Self-gravitating matter in 2D: 26 fermions with 9, 9 and 8 in three internal states

In the 2D continuum, with ħ = G = m = 1, 26 fermions with 9, 9 and 8 in three internal states have H = Σ pᵢ²/2 − Σ 1/rᵢⱼ, with 325 pairs. Bound the lowest energy E at zero total momentum.

Final and intermediate bounds are rounded outwards (lower ones down, upper ones up). Gaps come from the printed bounds.

1. Pairs. Since Σ pᵢ² = Σ (pᵢ − pⱼ)²/26, H is 1/13 of a sum over pairs of −∇² − 13/r, whose lowest even and odd levels are −169 and −169/9. Ignoring the Pauli principle, E ≥ −25·169 = −4225.
The swaps of internal states sum to at least the total content (column − row) of the Young diagram with rows 9, 9, 8, which is 36 + 27 + 12 = 75. So on average at least 200 pairs are odd in space, and E ≥ −(1/13)(125·169 + 200·(169/9)) = −17225/9 ≥ −1913.9.

2. Each particle as a nucleus. Following Lévy-Leblond, H = Σᵢ Σⱼ (pⱼ²/50 − 1/(2rᵢⱼ)) over j ≠ i. For each i the other 25 are independent fermions with levels −25/(8n²), where n = 1/2, 3/2, 5/2, … has 1, 3, 5, … orbitals.
For 26 choices of i they fill the shells as 3, 9, 13, and Σ 1/n² = 3/(1/4) + 9/(9/4) + 13/(25/4) = 18.08.
So E ≥ −(25/8)·(26·18.08) = −1469.

3. A determinant. Fill the unit oscillator's orbitals, labelled by right and left circular quanta: (0,0) (1,0) (0,1) (2,0) (1,1) (0,2) (3,0) (2,1) (1,2) for two internal states; (0,0) (1,0) (0,1) (2,0) (1,1) (0,2) (2,1) (1,2) for one internal state. The pair distribution follows from the form factors ⟨a|e^(ik·r)|b⟩, quoted without e^(−x/2), where x = k²/2. Each mode contributes the Laguerre polynomial Lₙ(y) on the diagonal, and the squared modulus (m!/n!)y^(n−m)[Lₘ^(n−m)(y)]² between m < n quanta, with y = x/2.
The diagonal form factors sum to 26 − 24x + 6x² − 5x³/12, whose square is 676 − 1248x + 888x² − 929x³/3 + 56x⁴ − 5x⁵ + 25x⁶/144.
Exchange removes the sum of all squared moduli, 9 + 31x²/4 − 7x³/2 + 287x⁴/192 − 47x⁵/192 + 49x⁶/2304 (each of two internal states) and 8 + 11x²/2 − 2x³ + 29x⁴/32 − 5x⁵/32 + x⁶/64 (one internal state).
Halving the rest, Σ⟨e^(ik·rᵢⱼ)⟩ = (325 − 624x + 867x²/2 − 451x³/3 + 2501x⁴/96 − 209x⁵/96 + 133x⁶/2304)e^(−x). By Fourier transformation, xʲe^(−x) adds to ⟨rˢ⟩ the Gaussian's value times (−s/2)(1 − s/2)…(j − 1 − s/2).
In Σ⟨1/rᵢⱼ⟩ the powers of x count as 1, 1/2, 3/4, 15/8, … times √(π/2), which gives (325 − 312 + 2601/8 − 2255/8 + 87535/512 − 65835/1024 + 153615/16384)·√(π/2) ≥ 215.94.
No particle can lose a quantum, so the centre of mass is in its ground state, and the relative motion has the oscillator energy 48 + 25 = 73, half of it kinetic.
The best dilation gives E ≤ −215.94²/146 ≤ −319.3. Jensen's inequality with Σ⟨rᵢⱼ²⟩ = 1898 would have given only −325³/(1898·146) ≤ −123.8.

Result: −1469 ≤ E ≤ −319.3. Relative to the trial state's total binding, 319.3, the gaps are 1223% (pairs), 499% (even and odd pairs) and 360% (Lévy-Leblond). As bosons in one Gaussian, the 26 would reach −(325·√(π/2))²/50 ≤ −3318.3, so the Pauli principle costs at least 1849.3.